Delsarte–Yudin and Cohn–Woo three-point bounds for 40 particles on the sphere S⁶ with the Coulomb repulsion 1/r

N = 40 classical particles lie on the unit sphere in ℝ⁷, and r is the chord between two. The energy E sums 1/r over all 780 pairs, and E₀ is its minimum.

Bounds are rounded outwards (lower ones down, upper ones up). The percentages that pairs and triples leave or close come from the printed bounds, and shares of the slack are rounded so that they add up.

With t = x·y = 1 − r²/2, a pair has f(t) = 1/(2 − 2t)^(1/2). The zonal polynomials of S⁶ are P₁ = t, P₂ = (7t² − 1)/6, P₃ = (3t³ − t)/2, P₄ = (33t⁴ − 18t² + 1)/16, P₅ = (143t⁵ − 110t³ + 15t)/48, … By the addition theorem, each structure factor S_k = 1 + (1/20) Σ_pairs P_k(t) is a sum of squares. For h = Σ c_k P_k,
E = 800 c₀ − 20 h(1) + Σ_pairs (f − h) + 20 Σ_(k≥1) c_k S_k,
so E₀ ≥ 800 c₀ − 20 h(1) if h ≤ f and c₁, c₂, … ≥ 0.

Where should h touch f? The uniform moments are ⟨t^j⟩ = 0, 1/7, 0, 1/21, 0, … If S₁ to S_m vanished, a particle's 39 partners would have Σ t^j = 40⟨t^j⟩ − 1 = −1, 33/7, −1, 19/21, −1, … up to j = m. Rule m, the Gauss or Radau quadrature for these sums, puts w partners at each root t of a polynomial. As f's derivatives are nonnegative, its Hermite interpolant there is an h ≤ f. Each has c_k ≥ 0, and proves E₀ ≥ 20 Σ w f. The last column is the rule's own 1 + Σ w P_(m+1)(t), which no real configuration can make negative. All entries are calculated from the unrounded t and w.
m | polynomial | t (w) | f(t) | lower bound | S_(m+1)
1 | 39t + 1 | −1/39 (39) | 0.6982 | 544.6 | −5.5
2 | (t + 1)(133t − 13) | −1 (4.38), 0.098 (34.62) | 0.5000, 0.7444 | 559.22 | −5.0
3 | 112t² + 21t − 13 | −0.447 (15.74), 0.260 (23.26) | 0.5878, 0.8218 | 567.325 | −0.35
4 | (t + 1)(117t² + 16t − 13) | −1 (0.32), −0.409 (16.44), 0.272 (22.23) | 0.5000, 0.5958, 0.8287 | 567.639 | 1.6
At m = 5, 15t³ + 63t² + 9t − 7 has a root outside (−1, 1). Rule 4 has S₆ = 2.4, S₇ = 0.020, S₈ = 0.76, S₉ = 0.98, S₁₀ = 1.5, and nothing negative up to k = 18, so by duality those degrees add nothing.

For an explicit h of degree 4, round the nodes to −1, −0.4, −0.4, 0.3, 0.3 (doubled where h is tangent). Calculated unrounded and shown to 6 decimals, f's divided differences are
order 0: 0.5, 0.597614, 0.597614, 0.845154, 0.845154
order 1: 0.162691, 0.213434, 0.353629, 0.603682
order 2: 0.084572, 0.200278, 0.357219
order 3: 0.089005, 0.224201
order 4: 0.103997
h = 0.5 + 0.162691(t + 1) + 0.084572(t + 1)(t + 0.4) + 0.089005(t + 1)(t + 0.4)² + 0.103997(t + 1)(t + 0.4)²(t − 0.3)
= 0.705768 + 0.353224t + 0.288459t² + 0.245t³ + 0.103997t⁴
= 0.751929 + 0.434891 P₁ + 0.295873 P₂ + 0.163333 P₃ + 0.050423 P₄.
Here f − h = (t + 1)(t + 0.4)²(t − 0.3)² f⁽⁵⁾(ξ)/120 ≥ 0, h(1) = 1.696449 and E₀ ≥ 567.61.

Could real particles follow rule 4? Call its shells A, B, C. The polynomials ℓ_a = Σ ℓ_ak P_k that are 1 on shell a and 0 on the others are 0.0422 + 0.1818 P₁ + 1.1396 P₂, 0.3206 − 1.8092 P₁ − 2.1299 P₂, 0.6371 + 1.6274 P₁ + 0.9902 P₂. Sums of their products would be uniform averages, so a pair in shell c, at t, would carry 40 Σ ℓ_ak ℓ_bk P_k(t)/n_k − ℓ_a(1)δ_bc − ℓ_b(1)δ_ac triangles with the other sides a and b, where n_k = 1, 7, 27 counts harmonics. The table uses the unrounded t and ℓ, and takes each triangle on one of its sides.
ab on c | Gram determinant | count
AA on A | −4 | −0.921
AB on A | −1.984 | 2.444
AC on A | −0.53 | −2.198
BB on A | −0.668 | −7.871
BC on A | −0.019 | 21.872
CC on A | −0.296 | 2.557
BB on B | 0.363 | 3.895
BC on B | 0.683 | 11.704
CC on B | 0.625 | 10.095
CC on C | 0.818 | 13.727
The count is negative for AA on A, AC on A and BB on A. The count is positive, although a negative determinant forbids the triangle, for AB on A, BC on A and CC on A.

For three distinct particles x, y, z let u = x·y, v = x·z, p = y·z − uv and q = (1 − u²)(1 − v²). The zonal polynomials of the azimuths about x become Q₀ = 1, Q₁ = p, Q₂ = (6p² − q)/5, Q₃ = (8p³ − 3pq)/5, Q₄ = (80p⁴ − 48p²q + 3q²)/35, Q₅ = (24p⁵ − 20p³q + 3pq²)/7, … Averaged over triples, M_k[i, j] = 38⟨u^i v^j Q_k⟩ + ⟨u^(i+j) (1 − u²)^k⟩ is positive semidefinite, by the same addition theorem, and the Gram determinant requires q ≥ p². A semidefinite program adds this up to total degree D, and interval arithmetic verifies its bound.
D | moments | nearest shells t (w) with w > 0.06, uncertified | lower bound | seconds
8 | 40 | −1 (0.1), −0.84 (0.6), −0.4 (16.2), 0.27 (22.1) | 567.694 | 0.5
10 | 66 | −0.8 (0.8), −0.41 (14.9), −0.14 (1.6), 0.28 (21.6) | 567.739 | 1.6
12 | 101 | …, −0.84 (0.1), −0.54 (6.4), −0.31 (10.6), 0.13 (1.6), 0.29 (20.1) | 567.766 | 2.4
14 | 146 | …, −0.58 (3.9), −0.37 (11.9), −0.13 (1.4), 0.19 (5.3), 0.3 (16.4) | 567.781 | 14
16 | 203 | …, −0.4 (7.1), −0.28 (5.9), 0.13 (1.8), 0.28 (18.2), 0.36 (1.8) | 567.784 | 42

The best of 1000 numerical descents has, numerically, 6 kinds of site (16 + 8 + 8 + 4 + 2 + 2), with t from −0.718 to 0.492. Its verified energy gives 567.784 ≤ E₀ ≤ 568.043. Random positions average 594.29, so the correlation energy (the amount that the upper bound saves) is 26.25. Pairs alone leave 1.5% of the correlation energy. Triples close 13.6% of that at D = 8, 24.8% at D = 10, 31.4% at D = 12, 35.1% at D = 14 and 35.9% at D = 16, leaving 0.99%.

At D = 10 the gain over pairs (uncertified) falls to 85% without M₀, 18% without M₁, 41% without M₂ and 32% without M₃. It stays above 95% without any one of q ≥ p², M₄ and M₅. At D = 16, S₁ to S₆ are 0, 0.00021, 0, 0.022, 1.8, 1.9 in the relaxed optimum (where 0 means under 10⁻⁴) and 4.4×10⁻⁸, 0.0017, 0.0040, 0.050, 2.0, 1.5 in the trial. On the trial, the certificate's slack comes from M₃ (33%), penalized triangles (30%), M₂ (17%), M₄ (9%), M₀ (6%) and smaller terms (5%). No pair's slack can exceed the gap, so interval bounds on it show that a ground state has every r ≥ 0.29.